Bottom of the lowest band, from local energies, in a simple cubic lattice with space group P23

A particle in the infinite continuum has H = −∇² + V, where

V = 4 C₁ − 0.6 C₂
C₁ = sin x sin y sin z
C₂ = cos(2x + y) + cos(2x − y) + cyclic

Lengths are in units of a/2π and energies of (2πħ/a)²/2m, for a cube of side a. Reciprocal vectors G = (h, j, l) have integer entries, and |G|² = h² + j² + l². Bound the least energy E₀, which is measured from V's mean. “+ cyclic” adds the two images, under x → y → z → x, of all the terms before it in its sum.

Bounds and percentage ranges are rounded outwards (lower limits down, upper ones up). Percentages come from the printed numbers.

Term by term V ≥ −(4×1 + 0.6×6) = −7.6, and subdividing the cell proves V ≥ v = −4.43. To improve on E₀ ≥ −4.43, write H = (∇ + ∇S)†·(∇ + ∇S) + ε, with S real and periodic. Here ε = V + ∇²S − |∇S|² is the local energy of exp(−S). The first term is nonnegative and annihilates exp(−S), so min ε ≤ E₀ ≤ max ε (Barta).

Build S from C₁ and C₂. Each symmetrized wave C below has −∇²C = tC, so its coefficient in ∇Cᵢ·∇Cⱼ is that in CᵢCⱼ times (tᵢ + tⱼ − t)/2.

wave | t | size at most
C₁ | 3 | 1
C₂ | 5 | 6
C₃ = cos 2x + cos 2y + cos 2z | 4 | 3
C₄ = cos 2x cos y cos z + cyclic | 6 | 3
C₅ = sin 2x sin y sin z + cyclic | 6 | 3
C₆ = cos(2x + 2y) + cos(2x − 2y) + cyclic | 8 | 6
C₇ = cos 2x cos 2y cos 2z | 12 | 1
C₈ = sin 3x sin 2y sin z + cyclic | 14 | 3
C₉ = cos 3x cos y cos 2z + cyclic | 14 | 3
C₁₀ = cos 4x + cos 4y + cos 4z | 16 | 3
C₁₁ = cos(4x + 2y) + cos(4x − 2y) + cyclic | 20 | 6

C₁² = 1/8 − (1/8) C₃ + (1/16) C₆ − (1/8) C₇, so |∇C₁|² = 3/8 − (1/8) C₃ − (1/16) C₆ + (3/8) C₇
C₁C₂ = −(1/2) C₅ + (1/2) C₈, so ∇C₁·∇C₂ = −(1/2) C₅ − (3/2) C₈
C₂² = 3 + C₃ + 4 C₄ + 4 C₉ + C₁₀ + (1/2) C₁₁, so |∇C₂|² = 15 + 3 C₃ + 8 C₄ − 8 C₉ − 3 C₁₀ − (5/2) C₁₁

For S = s₁C₁ + s₂C₂, ε has mean −0.375 s₁² − 15 s₂², and its terms include C₁ times 4 − 3 s₁ and C₂ times −0.6 − 5 s₂.

The coefficients 4/3 and −0.12 would make ∇²S cancel V. Tuned for a term-by-term estimate, S = 0.59 C₁ − 0.12 C₂ gives
ε = −0.3465375 + 2.23 C₁ + 0.0003125 C₃ − 0.1152 C₄ − 0.0708 C₅ + 0.02175625 C₆ − 0.1305375 C₇ − 0.2124 C₈ + 0.1152 C₉ + 0.0432 C₁₀ + 0.036 C₁₁.
The waves add up to at most 4.3785 in size, so E₀ ≥ −4.726, which is no better than v.

Tuned for the true minimum, S = C₁ − 0.08 C₂ gives
ε = −0.471 + C₁ − 0.2 C₂ + 0.1058 C₃ − 0.0512 C₄ − 0.08 C₅ + 0.0625 C₆ − 0.375 C₇ − 0.24 C₈ + 0.0512 C₉ + 0.0192 C₁₀ + 0.016 C₁₁.
At (π, π/2, π/2), ε ≈ −1.451, and subdivision proves −1.574 ≤ ε ≤ 1.21 everywhere.

Since min ε is concave in S, it can be maximized numerically, and then proved by subdivision. The listed waves join S in order of their terms' sizes in the last ε above. The shortfall is measured from the upper end of −0.867 ≤ E₀ ≤ −0.866, which Ritz's method and a Schur complement give in 548 fully symmetric functions (the ground state is positive, so it has that symmetry).

waves in S | rounded coefficients of C₁, C₂ | E₀ ≥ | relative shortfall | time
C₁ and C₂ | 1.1, −0.09 | −1.560 | 80% | 0.2 s
+ C₆, C₈ | 1.1, −0.11 | −1.303 | 50% | 2.4 s
+ C₃, C₅, C₇ | 1.1, −0.10 | −1.164 | 34% | 6.5 s
+ C₄, C₉, C₁₀, C₁₁ | 1.2, −0.10 | −1.094 | 26% | 0.8 s
+ 11 more from the previous row's ε | 1.2, −0.11 | −0.980 | 13% | 1.4 s

Second-order perturbation theory gives −4²×(1/8)/3 − 0.6²×3/5 ≈ −0.8827, which is provably too low, by 1.8% to 2.0% of |E₀|.

Scale V by λ, and compare the first row's bound and relative shortfall with those of the Schur complement on the 8 functions of least t, which lowers λV among the rest to a floor proved afresh for each λ. Barta's bounds use the unrounded coefficients.

λ | E₀ at most | floor of λV | rounded coefficients in S | Barta | Schur
0.25 | −0.055124 | −1.11 | 0.33, −0.030 | −0.1250 (127%) | −0.055182 (0.11%)
1 | −0.866 | −4.43 | 1.1, −0.09 | −1.560 (80%) | −0.949 (9.6%)
4 | −9.15 | −17.8 | 1.9, −0.26 | −11.00 (20%) | −14.72 (61%)
16 | −52.9 | −70.9 | 4.1, −0.57 | −56.3 (6.4%) | −77.1 (46%)

Barta's bound is the higher only at λ = 4 and 16.